Ground state of 30 particles with the Yukawa repulsion exp(−4r)/r in a hard-walled ball

30 identical classical particles are confined to the ball ρ ≤ 1 in 3 dimensions. Each of the 435 pairs adds v = exp(−4r)/r, with r the straight-line distance. Enclose the lowest energy E₀ over all configurations.

Bounds are rounded outwards (lower ones down, upper ones up). Gaps come from the printed bounds, and shares of the gap are rounded so that they add up.

The tangent in r² at r = 1.44 gives v ≥ 0.0095846 − 0.003567r² (rounded outwards). All points lie in a ball of squared radius 1, so Σ_pairs r² ≤ 900, and E₀ ≥ 0.95.

The best of 600 numerical descents (point group D3), with its particles grouped by ρ, and with distances and energies from the unrounded positions:
particles | ρ | nearest r | Σv within
1 | 0 | 1 | 0
29 | 1 | 0.63 to 0.69 | 8.314
Pairs between rows add 0.531. The total, verified and rounded up, gives E₀ ≤ 8.85.

Let K(x, x′) = Σ_m K_m(ρ, ρ′) P_m(cos γ), with Legendre polynomials of the angle γ at the centre. If each K_m is a positive semidefinite form in a few functions of ρ, then Σ_ij K, with i = j included, is a sum of squares. Subtracting it and sharing the one-body terms among the pairs gives E₀ ≥ 435 min [v − 2K(x, x′) + W(x) + W(x′)] with W = −K(x, x)/29. With functions adapted to the trial configuration above, a semidefinite program picks K at sampled positions, and the minimum is then bounded rigorously on small cells that cover all positions. Its dual, the relaxed optimum, is a pair distribution that no configuration need have. The table gives its (uncertified) particle count and mean ρ in zones cut midway between the rows above. Gaps are relative to 30a|v′(a)| = 13.5, with a = 0.630 the median nearest distance.
functions for m = 0, 1, … | relaxed optimum | lower bound | gap | seconds
3 1 1 1 | 0.02 at 0.23, 29.98 at 1 | 4.47 | 32% | 6.9
4 2 2 2 1 1 | 1 at ≈0, 29 at 1 | 7.46 | 10% | 7.1
5 3 3 2 2 1 1 1 | 1.02 at 0.01, 28.98 at 1 | 8.58 | 2.0% | 8.1
6 4 3 3 3 2 2 1 1 1 1 | 1 at ≈0, 29 at 1 | 8.68 | 1.3% | 6.2
7 5 4 4 3 3 3 2 2 2 2 1 1 | 1 at ≈0, 29 at 1 | 8.69 | 1.2% | 5.1

A harmonic costs nothing on a thin shell where its own sum vanishes. On the trial's largest row, the unrounded angles give Σ_ij P_m(cos γ) = 0, 0.02, 0.04, 0.06, 0.33, 0.8, 0.14, 3.11, 87.44, 120.93, 24.05, 2.25 for m = 1 to 12. Of the best kernel's gap of 0.16 (with shares from unrounded values), 25% is the trial's Σ_ij K, led by m = 6 (8%), m = 5 (6%) and m = 8 (4%). Passing from sampled positions to whole cells loses 5%, and the rest is pairs above the minimum.

The number n of particles with ρ < 0.5 is 1 in the trial and 1 in the best kernel's relaxed optimum. Once n is fixed, pairs with two, one or no particles there can have separate minima. For n = 1 a new kernel gives 29 × 0.01529 + 406 × 0.0203 ≥ 8.68. One more kernel is made for n = 0 and one for n = 2 to 30 together (17 s in all), and each n takes the best bound from any kernel, the earlier ones included:
n | E, at least
0 | 9.02
1 | 8.69
2 | 8.77
3 | 8.95
4 to 30 | 9.14
Bounds above 8.85 rule out all but n = 1 and 2 for a ground state. In all, 8.69 ≤ E₀ ≤ 8.85, a gap of 1.2% against the tangent's 59%.